Onsager's bound for 57 ions in an anisotropic harmonic trap

57 classical point ions move in three dimensions, each of charge q = 1. A pair at distance r has the energy qq′/r, and the trap gives each particle (2x² + 3y² + 4z²)/2. Enclose the lowest energy E₀.

Bounds are rounded outwards (lower ones down, upper ones up), and the balanced spring constants down. Gaps come from the printed bounds.

Onsager's idea is to smear each charge over a ball of radius a. By Newton's theorem that can only lower the repulsions, and it adds the self-energy 3q²/(5a). The result is a charged fluid, whose energy is convex in its density, so it can't lie below the fluid's equilibrium.

The fluid. A uniform ellipsoid with charge Q = 57 cancels the trap if its semi-axes have the product 3Q/9 = 19 and its depolarizing factors are 2/9, 1/3 and 4/9. The semi-axes X, Y, Z = 3.59783, 2.60654, 2.02605 balance spring constants of 1.99998, 2.99998, 3.99999, just below the true ones, which keeps the bound valid. Its energy is 0.9Q² R_F(X², Y², Z²) = 2924.1 × 0.366609 ≈ 1072.00, with Carlson's elliptic integral.

Smearing also raises a particle's trap energy by (9/10)qa². The two costs are least at a³ = (1/3)q, when the ball has the fluid's density, and then total 0.9q²/a. So a = 0.6934, and with the unrounded a each particle costs 1.29802. Subtracting 73.99 gives E₀ ≥ 998.01.

The best of 300 numerical descents gives 998.01 ≤ E₀ ≤ 999.21. Smearing adds 5.481 to each of its second moments Σqx², which the table compares with the fluid's.
axis | fluid's edge | farthest particle | fluid's moment | crystal's | smeared crystal's
x | 3.60 | 2.99 | 147.6 | 141.8 | 147.3
y | 2.61 | 1.99 | 77.45 | 72.13 | 77.61
z | 2.03 | 1.61 | 46.80 | 41.53 | 47.01

Overlapping balls account for 13.3% of the gap (uncertified, from unrounded values): 207 pairs within 1.39, the closest at 1.09. The rest is the smeared crystal's energy above the fluid's. Relative to the correlation energy, 72.79, by which the crystal undercuts the 1072.00 of the fluid, the gap is 1.6%. Other shapes, each at its best size, do no better:
smearing | lower bound | gap
hollow spheres | 994.31 | 6.7%
Gaussian clouds | 995.50 | 5.1%

By the virial theorem the trap holds a third of E₀, so in any ground state its energy is between 332.67 and 333.07.